Effective mass along ∇x from the ground state's density, in a hexagonal lattice with plane group p3

In the infinite continuum, H = −∇² + (∇²√ρ)/√ρ has ground state √ρ, where

ρ = 1 + 0.1 C₁ + 0.2 C₂ + 0.08 C₃
C₁ = cos x + cos y + cos(x − y)
C₂ = sin(2x − y) − sin(x − 2y) − sin(x + y)
C₃ = sin 2x − sin 2y − sin(2x − 2y)

The coordinates are the phases of the reciprocal basis vectors, in which ∇² = ∂x² + ∂x∂y + ∂y². For small k along ∇x the lowest band is φ|k|². Bound φ = m/m*, which is also a mean-field condensate's superfluid fraction at this density.

Bounds are rounded outwards (lower ones down, upper ones up). Percentages come from the printed numbers.

For periodic u, the state √ρ exp(iκ(x + u)) has energy κ²J, where J = ⟨ρ|∇(x + u)|²⟩ is a mean over the cell. The best u is exact to order κ², so φ = min J. Subdividing the cell proves 0.43 ≤ ρ ≤ 1.58, so φ ≥ 0.43. By Cauchy–Schwarz, any conserved current also gives a lower bound. A uniform one gives φ ≥ 1/⟨1/ρ⟩ ≥ 0.90. At fixed x, ρ averages to 1 + 0.1 cos x + 0.08 sin 2x, so the best u(x) gives the harmonic mean of that, φ ≤ 0.992.

Any u has a residual r = ∇·ρ∇(x + u), and correcting it would lower J by exactly ⟨r (−∇·ρ∇)⁻¹ r⟩. Replacing ρ there by its extremes puts the minimum between J − R/0.43 and J − R/1.58, where R = ⟨r (−∇²)⁻¹ r⟩. These 38 waves are needed, with −∇²f = tf:

wave | t | mean square
f₁ = sin x | 1 | 1/2
f₂ = sin(x − y) | 1 | 1/2
f₃ = sin y | 1 | 1/2
f₄ = cos(2x − y) | 3 | 1/2
f₅ = cos(x + y) | 3 | 1/2
f₆ = cos 2x | 4 | 1/2
f₇ = cos(2x − 2y) | 4 | 1/2
f₈ = cos 2y | 4 | 1/2
f₉ = cos x | 1 | 1/2
f₁₀ = cos(x − y) | 1 | 1/2
f₁₁ = cos y | 1 | 1/2
f₁₂ = sin(2x − y) | 3 | 1/2
f₁₃ = sin(x + y) | 3 | 1/2
f₁₄ = sin(x − 2y) | 3 | 1/2
f₁₅ = sin 2x | 4 | 1/2
f₁₆ = sin(2x − 2y) | 4 | 1/2
f₁₇ = sin 2y | 4 | 1/2
f₁₈ = cos(3x − y) | 7 | 1/2
f₁₉ = sin(3x − y) | 7 | 1/2
f₂₀ = cos(3x − 2y) | 7 | 1/2
f₂₁ = sin(3x − 2y) | 7 | 1/2
f₂₂ = cos(2x + y) | 7 | 1/2
f₂₃ = sin(2x + y) | 7 | 1/2
f₂₄ = sin(2x − 3y) | 7 | 1/2
f₂₅ = cos(x + 2y) | 7 | 1/2
f₂₆ = sin(x + 2y) | 7 | 1/2
f₂₇ = sin(x − 3y) | 7 | 1/2
f₂₈ = cos 3x | 9 | 1/2
f₂₉ = sin 3x | 9 | 1/2
f₃₀ = sin(3x − 3y) | 9 | 1/2
f₃₁ = sin 3y | 9 | 1/2
f₃₂ = sin(4x − 2y) | 12 | 1/2
f₃₃ = sin(2x + 2y) | 12 | 1/2
f₃₄ = sin(4x − y) | 13 | 1/2
f₃₅ = sin(4x − 3y) | 13 | 1/2
f₃₆ = sin(3x + y) | 13 | 1/2
f₃₇ = sin(x + 3y) | 13 | 1/2
f₃₈ = sin 4x | 16 | 1/2

∇x·∇C₁ = −f₁ − 0.5 f₂ − 0.5 f₃, ∇x·∇C₂ = 1.5 f₄ − 1.5 f₅ and ∇x·∇C₃ = 2 f₆ − f₇ − f₈. So u = 0 has r = −0.1 f₁ − 0.05 f₂ − 0.05 f₃ + 0.3 f₄ − 0.3 f₅ + 0.16 f₆ − 0.08 f₇ − 0.08 f₈ and R = 0.1²×(1/2)/1 + 0.05²×(1/2)/1 + 0.05²×(1/2)/1 + 0.3²×(1/2)/3 + 0.3²×(1/2)/3 + 0.16²×(1/2)/4 + 0.08²×(1/2)/4 + 0.08²×(1/2)/4 ≈ 0.04230, giving 0.901 ≤ φ ≤ 0.974. Next vary u in f₁, f₄, f₅ and f₆.

−∇·(C₁∇f₁) = (1/4) f₂ + (1/4) f₃ + (3/4) f₁₂ + (3/4) f₁₃ + f₁₅
−∇·(C₂∇f₁) = (1/2) f₇ − (1/2) f₈ − (1/4) f₁₀ + (1/4) f₁₁ − (5/4) f₁₈ + (5/4) f₂₂
−∇·(C₃∇f₁) = −(1/2) f₉ + f₂₀ + f₂₅ − (3/2) f₂₈
−∇·(C₁∇f₄) = (3/2) f₆ + (3/2) f₇ + (3/4) f₉ + (3/4) f₁₀ + (9/4) f₁₈ + (9/4) f₂₀
−∇·(C₂∇f₄) = (3/4) f₁₃ + (3/4) f₁₄ − (9/4) f₂₉ − (9/4) f₃₀ + 3 f₃₂
−∇·(C₃∇f₄) = −(3/2) f₂₃ + (3/2) f₂₄ + 3 f₃₄ − 3 f₃₅
−∇·(C₁∇f₅) = (3/2) f₆ + (3/2) f₈ + (3/4) f₉ + (3/4) f₁₁ + (9/4) f₂₂ + (9/4) f₂₅
−∇·(C₂∇f₅) = −(3/4) f₁₂ + (3/4) f₁₄ + (9/4) f₂₉ + (9/4) f₃₁ − 3 f₃₃
−∇·(C₃∇f₅) = −(3/2) f₁₉ − (3/2) f₂₇ + 3 f₃₆ − 3 f₃₇
−∇·(C₁∇f₆) = (3/2) f₄ + (3/2) f₅ + f₉ + (5/2) f₁₈ + (5/2) f₂₂ + 3 f₂₈
−∇·(C₂∇f₆) = (1/2) f₂ − (1/2) f₃ − 2 f₂₁ + 2 f₂₆ + (7/2) f₃₄ − (7/2) f₃₆
−∇·(C₃∇f₆) = f₁₆ + f₁₇ − 3 f₃₂ − 3 f₃₃ + 4 f₃₈

With coefficients c₁, c₄, c₅ and c₆, J = 1 + 0.1 c₁ − 0.3 c₄ + 0.3 c₅ − 0.16 c₆ + 0.5 c₁² + 1.5 c₄² + 0.15 c₄c₆ + 1.5 c₅² + 0.15 c₅c₆ + 2 c₆². Near its minimum, u = −0.1 f₁ + 0.1 f₄ − 0.1 f₅ + 0.04 f₆ has J ≈ 0.96180 and
r = −0.0515 f₂ − 0.0435 f₃ − 0.006 f₄ − 0.006 f₅ − 0.085 f₇ − 0.075 f₈ − 0.008 f₉ − 0.0125 f₁₀ + 0.0125 f₁₁ − 0.0075 f₁₂ − 0.0075 f₁₃ + 0.01 f₁₅ − 0.0032 f₁₆ − 0.0032 f₁₇ − 0.0575 f₁₈ − 0.012 f₁₉ − 0.0145 f₂₀ + 0.016 f₂₁ + 0.0375 f₂₂ + 0.012 f₂₃ − 0.012 f₂₄ + 0.0305 f₂₅ − 0.016 f₂₆ − 0.012 f₂₇ − 0.024 f₂₈ + 0.09 f₂₉ + 0.045 f₃₀ + 0.045 f₃₁ − 0.0504 f₃₂ − 0.0504 f₃₃ − 0.052 f₃₄ + 0.024 f₃₅ + 0.052 f₃₆ − 0.024 f₃₇ − 0.0128 f₃₈.
Then R ≈ 0.00578 (its largest parts being 23% from f₂, 16% from f₃ and 16% from f₇), so 0.9483 ≤ φ ≤ 0.9582. The best u has the symmetry of ∇x·∇ρ, and all such waves up to a cutoff give:

symmetrized waves in u | J ≤ | φ ≥ | φ ≤ | width/(1 − φ) | time
18 with t ≤ 4 | 0.9576 | 0.9530 | 0.9564 | 7.6% | 1 ms
42 with t ≤ 12 | 0.95591 | 0.95494 | 0.95565 | 1.6% | 5 ms
96 with t ≤ 27 | 0.955458 | 0.955425 | 0.955449 | 0.054% | 2 ms
222 with t ≤ 61 | 0.95544134 | 0.95544116 | 0.95544130 | 0.00031% | 7 ms

So 1.04663677 ≤ m*/m ≤ 1.04663693. Second order in ρ − 1 gives 1 − 0.04230, which is provably too high, by about 5.1% of 1 − φ.

Changing the modulation gives:

ρ | second order | certified φ
1 + 0.05 C₁ + 0.1 C₂ + 0.04 C₃ | 0.9894 | [0.9893, 0.9894]
1 + 0.2 C₂ + 0.08 C₃ | 0.9652 | [0.9636, 0.9637]
1 + 0.1 C₁ + 0.08 C₃ | 0.9877 | [0.9876, 0.9877]
1 + 0.1 C₁ + 0.2 C₂ | 0.9625 | [0.9607, 0.9608]